Cutting 1,3,5-trivinylbenzene into fragments: lower bounds in the extended Hubbard model

The molecule is C₁₂H₁₂, with the SMILES C=Cc1cc(C=C)cc(C=C)c1. Its 12 carbons, numbered in that order, have one π orbital each, and the 12 bonds are 1–2–…–7, 8–9–10–11, 3–12, 5–8 and 9–12. The Hamiltonian is H = −t Σ hᵢⱼ + U Σ nᵢ↑nᵢ↓ + V Σ (nᵢ − 1)(nⱼ − 1), where hᵢⱼ = Σσ (c†ᵢσ cⱼσ + h.c.) hops along a bond. Here t = 1, U = 3 and V = 1 on the bonds, so energies are in units of t.

We bound E₀, the lowest energy of this finite lattice model with 12 π electrons, using interacting pieces of at most six atoms.

Bounds are rounded outwards (lower ones down, upper ones up). Gaps and percentages come from the printed numbers.

From above, the best determinant found, which breaks spin symmetry with |n↑ − n↓| up to 0.44, gives −8.967 and a Lanczos vector of spin 0 over 853,776 determinants gives E₀ ≤ −10.072, with a hopping energy of −14.2. For a lower bound, put xᵢ = nᵢ − 1 and qᵢ = xᵢ²/2. Since Σxᵢ = 0, the on-site terms equal 3Σqᵢ. If H is cut into pieces, E₀ is at least the sum of their lowest eigenvalues, each taken over all electron numbers N and spins S (Anderson's bound).

Start with the bonds. Each term is shared equally among those of the 12 pieces that contain it. Like pieces share a row.

piece | how many | N, S | energy ≥
−h₁₂ + 3q₁ + (3/2)q₂ + x₁x₂ | 3 | 2, 0 | −1.47039
−h₂₃ + (3/2)q₂ + q₃ + x₂x₃ | 9 | 2, 0 | −1.87891

So E₀ ≥ −3×1.47039 − 9×1.87891 = −21.32136. The pieces' ground states disagree: ⟨q₂⟩ is 0.175 in {1, 2} but 0.234 in {2, 3} (the symmetry-averaged trial state has 0.162). Moving a little of a term to the piece where it contributes the higher energy raises the sum.

The next table tunes the shares, then adds a free-electron piece that spans the whole graph (its minimum is −Σ|one-electron levels|), and then lets overlapping pieces trade terms Sᵢ·Sⱼ, xᵢxⱼ and longer hops that cancel in the sum. A piece that lies inside a larger one is dropped. A linking piece is a bond that those rings miss, with its neighbours if that makes at most six.

pieces | how many | atoms in each | equal | tuned | free piece | trades | gap/hopping energy | seconds
bonds | 12 | 2 | −21.322 | −21.187 | −13.737 | −13.737 | 26% | 0.6
stars (an atom and its neighbours) | 9 | 3–4 | −12.617 | −11.067 | −11.052 | −10.968 | 6.3% | 1.4
connected triples | 15 | 3 | −14.117 | −12.379 | −11.653 | −11.627 | 11% | 1.5
hexagons with linking pieces | 4 | 5–6 | −11.111 | −10.788 | −10.783 | −10.624 | 3.9% | 6.0
connected sets of four | 21 | 4 | −13.978 | −11.062 | −11.050 | −10.822 | 5.3% | 3.2
bonds with all their neighbours | 9 | 5 | −12.813 | −10.806 | −10.806 | −10.479 | 2.9% | 3.0

For the bonds with all their neighbours, the three steps remove 73%, 0% and 12% of the equal shares' gap. The bonds with all their neighbours end above the hexagons with linking pieces, although the latter have up to six atoms.

Here is a whole certificate on the bonds with all their neighbours, with the shares from the column “trades” rounded. Copies are images under the symmetries of H. A piece's slack is its mean in the symmetry-averaged trial state less its bound.

piece | copies | N, S | energy ≥ | slack
−h₁₂ − 0.56h₂₃ − 0.08(h₃₄ + h₃,₁₂) + 3q₁ + 2.94q₂ + 0.6q₃ + 0.1(q₄ + q₁₂) + x₁x₂ + 0.6x₂x₃ − 0.07(x₂x₄ + x₂x₁₂) + 0.07(x₃x₄ + x₃x₁₂) − 0.06x₄x₁₂ − 0.12S₂·S₃ − 0.06(S₂·S₄ + S₂·S₁₂) − 0.1(S₃·S₄ + S₃·S₁₂) | 3 | 5, 1/2 | −1.501 | 0.022
−0.17h₂₃ − 0.05h₂₅ − 0.37h₃₄ − 0.24h₃,₁₂ − 0.23h₄₅ − 0.08h₅,₁₂ + 0.03q₂ + 1.19q₃ + 1.34q₄ + 0.01q₅ + 0.06q₁₂ + 0.2x₂x₃ + 0.04x₂x₄ + 0.03(x₂x₁₂ + x₄x₁₂) + 0.64x₃x₄ + 0.24x₃x₁₂ + 0.05x₄x₅ + 0.06S₂·S₃ + 0.03(S₂·S₄ + S₂·S₁₂) + 0.13S₃·S₄ + 0.12S₃·S₁₂ − 0.15S₄·S₅ | 6 | 5, 1/2 | −0.812 | 0.045
−0.1(h₂₃ + h₅₆ + h₉,₁₀) + 0.05(h₂₅ + h₂₉ + h₃₆ + h₃,₁₀ + h₅,₁₀ + h₆₉) − 0.08(h₃₄ + h₃,₁₂ + h₄₅ + h₅₈ + h₈₉ + h₉,₁₂) + 0.16(h₃₈ + h₄₉ + h₅,₁₂) | 1 | free | −1.133 | 0.096

So E₀ ≥ −3×1.501 − 6×0.812 − 1.133 = −10.508. The slacks of all copies add up to 0.432, which is this certificate's gap up to rounding, and 63% of that lies in the piece on {2, 3, 4, 5, 12} and its images. The best entry in the table of all the cuts gives −10.479 ≤ E₀ ≤ −10.072.